Ground-state bootstrap of a ring of quartic oscillators with one diagonal

On the whole of ℝ⁴, with ħ = 1, H = ½(p_x² + p_y² + p_z² + p_w²) + V and
  V = 0.25(x⁴ + y⁴ + z⁴ + w⁴) + 2(x²w² + x²y² + x²z² + y²z² + z²w²).
Bound the ground energy E₀ on both sides.

Bounds, including derived ones, are rounded outwards (lower ones down, upper ones up). Widths and growth factors come from the printed numbers, and keep two significant digits.

Expanded, V = 0.25x⁴ + 2x²y² + 2x²z² + 2x²w² + 0.25y⁴ + 2y²z² + 0.25z⁴ + 2z²w² + 0.25w⁴. The ground state is invariant under w → −w, z → −z, y → −y, x → −x, (y, w) → (w, y) and (x, z) → (z, x). The partial derivatives of V are
  V_x = x³ + 4xy² + 4xz² + 4xw²
  V_y = 4x²y + y³ + 4yz²
  V_z = 4x²z + 4y²z + z³ + 4zw²
  V_w = 4x²w + 4z²w + w³
Stationarity, ⟨[H, O]⟩ = 0, gives
  O = xp_x: ⟨p_x²⟩ = ⟨x⁴⟩ + 4⟨x²y²⟩ + 4⟨x²z²⟩ + 4⟨x²w²⟩
  O = yp_y: ⟨p_y²⟩ = 4⟨x²y²⟩ + ⟨y⁴⟩ + 4⟨y²z²⟩
So E₀ = ⟨ε⟩, with ε = 0.75x⁴ + 6x²y² + 6x²z² + 6x²w² + 0.75y⁴ + 6y²z² + 0.75z⁴ + 6z²w² + 0.75w⁴.

Every state has ⟨O†O⟩ ≥ 0, and the ground state also has ⟨O†[H, O]⟩ ≥ 0, as O cannot lower its energy. For O = ∂_x + W, with a polynomial W, these are ⟨P⟩ ≥ 0 and ⟨N⟩ ≥ 0, where
  P = xV_x + W² − W_x, N = ½V_xx − 2WV_x + 0.5|∇W|², and likewise in the other variables.

From below:
  O = ∂_x + 1.2x: P₁ = x⁴ + 4x²y² + 4x²z² + 4x²w² + 1.44x² − 1.2
  O = ∂_y + y: P₂ = 4x²y² + y⁴ + 4y²z² + y² − 1
  O = ∂_z + 1.2z: P₃ = 4x²z² + 4y²z² + z⁴ + 4z²w² + 1.44z² − 1.2
  O = ∂_w + w: P₄ = 4x²w² + 4z²w² + w⁴ + w² − 1
  ε − 0.5P₁ − 0.5P₂ − 0.5P₃ − 0.5P₄ = 0.25x⁴ + 2x²y² + 2x²z² + 2x²w² + 0.25y⁴ + 2y²z² + 0.25z⁴ + 2z²w² + 0.25w⁴ − 0.72x² − 0.5y² − 0.72z² − 0.5w² + 2.2
This equals 1.64 + 1.66x²y² + 1.51x²z² + 1.66y²z² + 1.66x²w² + 1.66z²w² + vᵀGv, where the positive pivots of G's Gaussian elimination show that it is a sum of squares:
  v = (w², z², y², x², 1), G = [0.25, 0.17, 0, 0.17, −0.25; 0.17, 0.25, 0.17, 0.245, −0.36; 0, 0.17, 0.25, 0.17, −0.25; 0.17, 0.245, 0.17, 0.25, −0.36; −0.25, −0.36, −0.25, −0.36, 0.56], pivots ≈ 0.25, 0.13, 0.035, 0.0087, 0.035
Hence E₀ ≥ 1.64.

From above:
  O = ∂_x + 3.3x: N₅ = −6.6x⁴ − 26.4x²y² − 26.4x²z² − 26.4x²w² + 1.5x² + 2y² + 2z² + 2w² + 5.445
  O = ∂_y + 2.8y: N₆ = −22.4x²y² − 5.6y⁴ − 22.4y²z² + 2x² + 1.5y² + 2z² + 3.92
  O = ∂_z + 3.3z: N₇ = −26.4x²z² − 26.4y²z² − 6.6z⁴ − 26.4z²w² + 2x² + 2y² + 1.5z² + 2w² + 5.445
  O = ∂_w + 2.8w: N₈ = −22.4x²w² − 22.4z²w² − 5.6w⁴ + 2x² + 2z² + 1.5w² + 3.92
  −ε − 0.15N₅ − 0.18N₆ − 0.15N₇ − 0.18N₈ = 0.24x⁴ + 1.992x²y² + 1.92x²z² + 1.992x²w² + 0.258y⁴ + 1.992y²z² + 0.24z⁴ + 1.992z²w² + 0.258w⁴ − 1.245x² − 0.87y² − 1.245z² − 0.87w² − 3.0447
This equals −4.7 + 1.658x²y² + 1.442x²z² + 1.658y²z² + 1.658x²w² + 1.658z²w² + vᵀGv:
  v = (w², z², y², x², 1), G = [0.258, 0.167, 0, 0.167, −0.435; 0.167, 0.24, 0.167, 0.239, −0.6225; 0, 0.167, 0.258, 0.167, −0.435; 0.167, 0.239, 0.167, 0.24, −0.6225; −0.435, −0.6225, −0.435, −0.6225, 1.6553], pivots ≈ 0.26, 0.13, 0.047, 0.0020, 0.037
Hence E₀ ≤ 4.7.

Give weight 1 to x, y, z and w and weight 2 to each momentum. Both conditions, for all O up to a total weight, and stationarity, for products of two such O, form a semidefinite program in the moments. Its least and greatest ⟨H⟩ bound E₀, and its duals are checked exactly. The width between the bounds is relative to the zero-point energy, E₀ − min V ≈ 2.74.

constraints | free moments | lower | upper | width | seconds
⟨V⟩ with position moments only | 7 | 0 | none | — | 0.05
weight 2, without ⟨O†[H, O]⟩ ≥ 0 | 7 | 1.69 | none | — | 0.1
weight 2 (19 operators) | 7 | 1.69 | 4.59 | 1.1 | 0.1
weight 3 (55 operators) | 18 | 2.7337 | 2.831 | 0.036 | 0.5
weight 4 (140 operators) | 39 | 2.741399 | 2.7428 | 5.1×10⁻⁴ | 2
weight 5 (316 operators) | 79 | 2.74149249 | 2.7414991 | 2.4×10⁻⁶ | 5
weight 6 (660 operators) | 148 | 2.74149319 | 2.74149323 | 1.5×10⁻⁸ | 23

Trial states give E₀ ≤ 2.783 (Hartree product) and E₀ ≤ 2.74149320 (15 oscillator states a variable). The bootstrap's upper bound passes the first at weight 4.

With constraints left out at weight 4, each bound's distance from the opposite end of the best interval, [2.74149319, 2.74149320], grows by the factor in brackets:

restriction | lower | upper
momenta appear in no product | 2.725 (×180) | 4.02 (×980)
no O above weight 2 mixes three variables | 2.74136 (×1.4) | 2.7470 (×4.2)
⟨O†O⟩ only without momenta | 2.24 (×5300) | 2.96 (×170)
no O of weight 4 acts on x or z | 2.7357 (×61) | 2.814 (×55)
no O of weight 4 acts on y or w | 2.7369 (×49) | 2.807 (×50)

The same constraints bound other means. The further columns are uncertified.

mean of | certified at weight 4 | a loose optimum at weight 2, without ⟨O†[H, O]⟩ ≥ 0 | Hartree product state
x² | [0.25610, 0.25677] | 0.4080 | 0.25
y² | [0.30560, 0.30641] | 0.49 | 0.30
x²y² | [0.06970, 0.06994] | 0 within 10⁻⁴ | 0.074
y²w² | [0.0952, 0.0964] | 0.52 | 0.088
x⁴ | [0.1956, 0.1971] | 0.6128 | 0.18
p_x² | [0.99555, 0.99638] | 0.61 | 1.01

The loose optimum has ⟨x⁴⟩/⟨x²⟩² = 3.68, while the true ratio is in [2.966, 3.006]. The covariance of x² and y² is in [−0.00898, −0.00832], so they are anticorrelated. The variance of x is at least 0.256, so the dipole sum rule makes its polarizability at least 4 × 0.256² ≥ 0.262.